Enclosing the natural occupation numbers of the pentadienyl anion

The pentadienyl anion, C₅H₇⁻, is the planar all-trans zigzag CH₂–CH–CH–CH–CH₂, numbered 1 to 5 in that order. Its chain bonds lie in the yz plane at ±30° to +y, with the even atoms towards +z, and all its angles are 120°. Its bonds, and their symmetric copies, are C1–C2 = 1.39, C2–C3 = 1.43 and C–H = 1.09 Å. Ĥ is the Coulomb Hamiltonian of 6 π electrons (32 more are frozen) in 5 orbitals: π₁² π₂² π₃² of Hartree–Fock (RHF) in cc-pVDZ, and the 2 virtual π combinations closest to the STO-3G space. Its rounded integrals define a finite-basis problem, not the continuum one. Energies are in mEh, with totals counted from E(RHF) = −193.325 Eh. The Fock levels are π₁ −247 (31% on C3), π₂ −162 (29% each on C1 and C5), π₃ −9 (39% on C3), π₄ 455 (29% each on C2 and C4) and π₅ 594 (30% on C3). Percentages are uncertified weights of orbitals on atoms and, below, of vectors in excitations i → a of the RHF determinant (only the largest are listed).

ψ is the lowest of 28 ¹A₁ states (in C₂v), and n₁ ≥ … ≥ n₅ are the eigenvalues of its spin-summed one-electron density matrix. Given sharp floors L under its energy and β under the next level, bound them from the energies E and occupations of trial states φ: the normalized Møller–Plesset wavefunctions through a given order. Bounds are rounded outwards. Widths are taken from the printed bounds; other table entries, intermediate steps and diagnostics use unrounded values.

As an exception, sums of occupations come from their rounded bounds. The margin (±) from Weyl's inequality is rounded up.

The second ¹A₁ level (49% π₃ → π₅), rounded down, is β = 293. A verified Cholesky factorization of Ĥ − β plus a rank-one term proves that only ψ lies below it (this step needs the whole matrix, and is not timed below). A converged Temple bound gives L ≈ −37.553. By Eckart, the angle between φ and ψ has sin²θ ≤ (E − L)/(β − L). Half of any orbital's occupation is a probability, sin²α, and no measurement separates two states by more than their angle, so α moves by at most θ. By min–max this holds for each n_k.

Order 2 lies 1.0878 above L, so θ ≤ arcsin √(1.0878/330.553) ≈ 0.05740. Its n₄ = 0.0411 has α = 0.1439, so ψ's lies between 2 sin²(0.1439 − θ) and 2 sin²(0.1439 + θ), in [0.014, 0.080]. Its n₃ = 1.9725 has α = 1.4532, so ψ's lies between 2 sin²(1.4532 − θ) and 2 sin²(1.4532 + θ), in [1.939, 1.993]. Weyl's inequality with the trace distance gives only n₄ = 0.0411 ± 0.115, which does not even prove it positive. The last column divides by the uncertified true n₄ = 0.0562.
φ | dimension | ms to find φ | E − L | θ ≤ | true θ (uncertified) | n₃ of φ | of ψ | n₄ of φ | of ψ | width/n₄
RHF | 1 | <0.1 | 37.6 | 0.344 | 0.22 | 2 | [1.772, 2] | 0 | [0, 0.228] | 4.1
order 1 | 16 | <0.1 | 5.72 | 0.132 | 0.092 | 1.9841 | [1.903, 2] | 0.0232 | [0, 0.113] | 2.0
order 2 | 28 | 0.1 | 1.09 | 0.0574 | 0.041 | 1.9725 | [1.939, 1.993] | 0.0411 | [0.014, 0.080] | 1.2
order 3 | 28 | 0.2 | 0.205 | 0.0250 | 0.018 | 1.9665 | [1.952, 1.979] | 0.0499 | [0.035, 0.067] | 0.57
order 4 | 28 | 0.2 | 0.0370 | 0.0106 | 0.0075 | 1.9638 | [1.957, 1.970] | 0.0537 | [0.047, 0.061] | 0.25
order 6 | 28 | 0.2 | 0.00110 | 0.00183 | 0.0013 | 1.9621 | [1.9610, 1.9631] | 0.0559 | [0.0547, 0.0572] | 0.044
order 8 | 28 | 0.3 | 4.36×10⁻⁵ | 0.000364 | 0.00028 | 1.9618 | [1.96162, 1.96203] | 0.0562 | [0.05596, 0.05645] | 0.0087

With order 8's θ ≤ 0.000364:
occupation | φ's natural orbital | in φ | α | in ψ
n₁ | 70% π₁ | 1.98331 | 1.47933 | [1.98318, 1.98345]
n₂ | 100% π₂ | 1.96372 | 1.43569 | [1.96352, 1.96392]
n₃ | 70% π₃ | 1.96183 | 1.43220 | [1.96162, 1.96203]
n₄ | 100% π₄ | 0.05621 | 0.16844 | [0.05596, 0.05645]
n₅ | 100% π₅ | 0.03494 | 0.13255 | [0.03474, 0.03513]

The weak occupations, from n₄ on, add up to [0.09070, 0.09158], while 6 less the others gives [0.0906, 0.0917]. Between 0.02 and 1.98, a common rule for choosing active orbitals, lie n₂ to n₅, and provably no others. Lowering L by 0.1 would widen n₄ to [0.045, 0.069], by 1 to [0.025, 0.099] and by 10 to [0, 0.224].

Varying C2–C3, with new orbitals, order 8 gives:
C2–C3 | E − L | β − L | θ ≤ | n₃ of φ | of ψ | n₄ of φ | of ψ
1.30 Å | 5.42×10⁻⁵ | 345 | 0.000397 | 1.9650 (π₃) | [1.96476, 1.96519] | 0.0556 (π₄) | [0.05534, 0.05587]
1.43 Å | 4.36×10⁻⁵ | 331 | 0.000364 | 1.9618 (π₃) | [1.96162, 1.96203] | 0.0562 (π₄) | [0.05596, 0.05645]
1.60 Å | 6.09×10⁻⁵ | 320 | 0.000437 | 1.9543 (π₁) | [1.95400, 1.95453] | 0.0587 (π₄) | [0.05842, 0.05902]
1.70 Å | 0.000110 | 314 | 0.000592 | 1.9490 (π₁) | [1.94867, 1.94942] | 0.0610 (π₄) | [0.06061, 0.06144]

So n₄ rises at each step from 1.30 Å to 1.70 Å.